A wire network of eight cells at flux 1/10 per square

· 1 · 2 2 · ·
3 4 5 5 6 6 7
8 · · 5 · 6 ·

Equal digits mark the unit squares of one cell, and thin wires follow the cells' outlines. With f = 1/10 flux quanta per square, bound the lowest eigenvalue λ of (−i d/ds − a)², where a is the vector potential along a wire and junctions are Kirchhoff. In a superconductor, λ sets the Little–Parks shift of Tc.

Bounds are rounded outwards (lower ones down, upper ones up). Percentages come from the printed bounds.

From the picture's lower left corner, the junctions are at A(1, 2), B(2, 2), C(3, 2), D(4, 2), E(5, 2), F(6, 2), G(0, 1), H(1, 1), I(2, 1), J(4, 1), K(6, 1). A ring of length P whose flux is δ from an integer costs at least (2πδ/P)². Share out each wire's kinetic energy among rings:

cells enclosed | wires | P | flux | level | share | share×level ≥
1 | AB AB′ | 4 | 1/10 | π²/400 | 3/5 | 0.0148
2 | CD CE DE | 6 | 1/5 | π²/225 | 1/10 | 0.0043
3 | AG AH GH | 4 | 1/10 | π²/400 | 1/10 | 0.0024
7 | FK FK′ | 4 | 1/10 | π²/400 | 3/5 | 0.0148
8 | GH GH′ | 4 | 1/10 | π²/400 | 1/2 | 0.0123
2, 5 | BC BI CE DE DJ IJ | 12 | 1/2 | π²/144 | 1/5 | 0.0137
2, 6 | CD CE DJ EF FK JK | 12 | 1/2 | π²/144 | 1/5 | 0.0137
3, 8 | AG AH GH′ | 6 | 1/5 | π²/225 | 2/5 | 0.0175
4, 5 | AB AH BC CD DJ HI IJ | 10 | 2/5 | 4π²/625 | 1/5 | 0.0126
5, 6 | BC BI CD DE EF FK IJ JK | 14 | 3/5 | 4π²/1225 | 1/5 | 0.0064
6, 7 | DE DJ EF FK′ JK | 10 | 2/5 | 4π²/625 | 3/10 | 0.0189
1, 3, 4 | AB′ AG BI GH HI | 8 | 3/10 | 9π²/1600 | 2/5 | 0.0222
2, 4, 5 | AB AH BC CE DE DJ HI IJ | 14 | 3/5 | 4π²/1225 | 1/10 | 0.0032
3, 4, 8 | AB AG BI GH′ HI | 8 | 3/10 | 9π²/1600 | 1/10 | 0.0055
5, 6, 7 | BC BI CD DE EF FK′ IJ JK | 16 | 7/10 | 9π²/6400 | 1/10 | 0.0013

No wire's shares may exceed 1 in all, and each wire collects share×level from every ring through it. The phase θ is for later.

wire | cells beside it | ℓ | θ = 2πf∫x dy | share used | cost per probability
AB | 1, 4 | 1 | 0 | 1 | 0.0148 + 0.0126 + 0.0032 + 0.0055 = 0.0361
AB′ | 1 | 3 | −π/5 | 1 | 0.0148 + 0.0222 = 0.0370
AG | 3 | 2 | 0 | 1 | 0.0024 + 0.0175 + 0.0222 + 0.0055 = 0.0476
AH | 3, 4 | 1 | −π/5 | 4/5 | 0.0024 + 0.0175 + 0.0126 + 0.0032 = 0.0357
BC | 5 | 1 | 0 | 4/5 | 0.0137 + 0.0126 + 0.0064 + 0.0032 + 0.0013 = 0.0372
BI | 4, 5 | 1 | −2π/5 | 1 | 0.0137 + 0.0064 + 0.0222 + 0.0055 + 0.0013 = 0.0491
CD | 2, 5 | 1 | 0 | 4/5 | 0.0043 + 0.0137 + 0.0126 + 0.0064 + 0.0013 = 0.0383
CE | 2 | 4 | −2π/5 | 3/5 | 0.0043 + 0.0137 + 0.0137 + 0.0032 = 0.0349
DE | 2, 6 | 1 | 0 | 1 | 0.0043 + 0.0137 + 0.0064 + 0.0189 + 0.0032 + 0.0013 = 0.0478
DJ | 5, 6 | 1 | −4π/5 | 1 | 0.0137 + 0.0137 + 0.0126 + 0.0189 + 0.0032 = 0.0621
EF | 6 | 1 | 0 | 4/5 | 0.0137 + 0.0064 + 0.0189 + 0.0013 = 0.0403
FK | 6, 7 | 1 | −6π/5 | 1 | 0.0148 + 0.0137 + 0.0064 = 0.0349
FK′ | 7 | 3 | −7π/5 | 1 | 0.0148 + 0.0189 + 0.0013 = 0.0350
GH | 3, 8 | 1 | 0 | 1 | 0.0024 + 0.0123 + 0.0222 = 0.0369
GH′ | 8 | 3 | π/5 | 1 | 0.0123 + 0.0175 + 0.0055 = 0.0353
HI | 4 | 1 | 0 | 4/5 | 0.0126 + 0.0222 + 0.0032 + 0.0055 = 0.0435
IJ | 5 | 4 | π/5 | 4/5 | 0.0137 + 0.0126 + 0.0064 + 0.0032 + 0.0013 = 0.0372
JK | 6 | 4 | π/5 | 4/5 | 0.0137 + 0.0064 + 0.0189 + 0.0013 = 0.0403

The cheapest wire bounds the whole, so λ ≥ 0.0349, set by CE and FK. From above, London's trial state has constant modulus. If its phase winds (0, 0, 0, 0, 0, 0, 0, 0) times around the cells, its loop currents 2πj obey Kirchhoff's equations, with lengths as resistances and winding − flux as the source:

4j₁ − j₄ = −1/10
6j₂ − j₅ − j₆ = −1/5
4j₃ − j₄ − j₈ = −1/10
−j₁ − j₃ + 4j₄ − j₅ = −1/10
−j₂ − j₄ + 8j₅ − j₆ = −3/10
−j₂ − j₅ + 8j₆ − j₇ = −3/10
−j₆ + 4j₇ = −1/10
−j₃ + 4j₈ = −1/10

Thus j ≈ (−0.0406, −0.0525, −0.0500, −0.0624, −0.0589, −0.0563, −0.0391, −0.0375), and Σj×(right side) ≈ 0.06802. Times 4π², over the total length 34, this gives λ ≤ 0.07899. The windings (0, 0, 0, 0, 1, 0, 0, 0) give the next-lowest value, 0.09982.

Solving on each wire gives an exact count. The levels below k² number Σ⌊kℓ/π⌋ plus the negative pivots of the Hermitian matrix with diagonal Σ cot kℓ and off-diagonals −Σexp(iθ)/sin kℓ.

Here every kℓ is below π, so only the pivots count.

k | pivots, A to K | count
0.2666 | 9.99, 9.46, 6.35, 8.72, 5.78, 5.80, 5.80, 4.30, 0.499, 0.880, 0.0098 | 0
0.2667 | 9.98, 9.46, 6.35, 8.71, 5.78, 5.80, 5.80, 4.29, 0.495, 0.867, −0.0029 | 1

The count gives 0.071075 ≤ λ ≤ 0.071129. The rings reach 49% of that upper bound, and London's exceeds it by 11%.

The three methods at this and other fields:

flux f | rings' bound, best shares | λ | London's bound | windings
1/20 | 0.0109 | 0.0195 to 0.0196 | 0.0198 | (0, 0, 0, 0, 0, 0, 0, 0)
1/10 | 0.0365 | 0.071075 to 0.071129 | 0.0790 | (0, 0, 0, 0, 0, 0, 0, 0)
1/5 | 0.0574 | 0.116 to 0.117 | 0.144 | (0, 0, 0, 0, 1, 1, 0, 0)
3/10 | 0.0440 | 0.108 to 0.109 | 0.230 | (0, 1, 0, 0, 1, 1, 0, 0)
2/5 | 0.0342 | 0.112 to 0.113 | 0.282 | (0, 1, 0, 1, 1, 1, 0, 0)
1/2 | 0.0593 | 0.134 to 0.135 | 0.329 | (0, 1, 0, 1, 1, 2, 0, 1)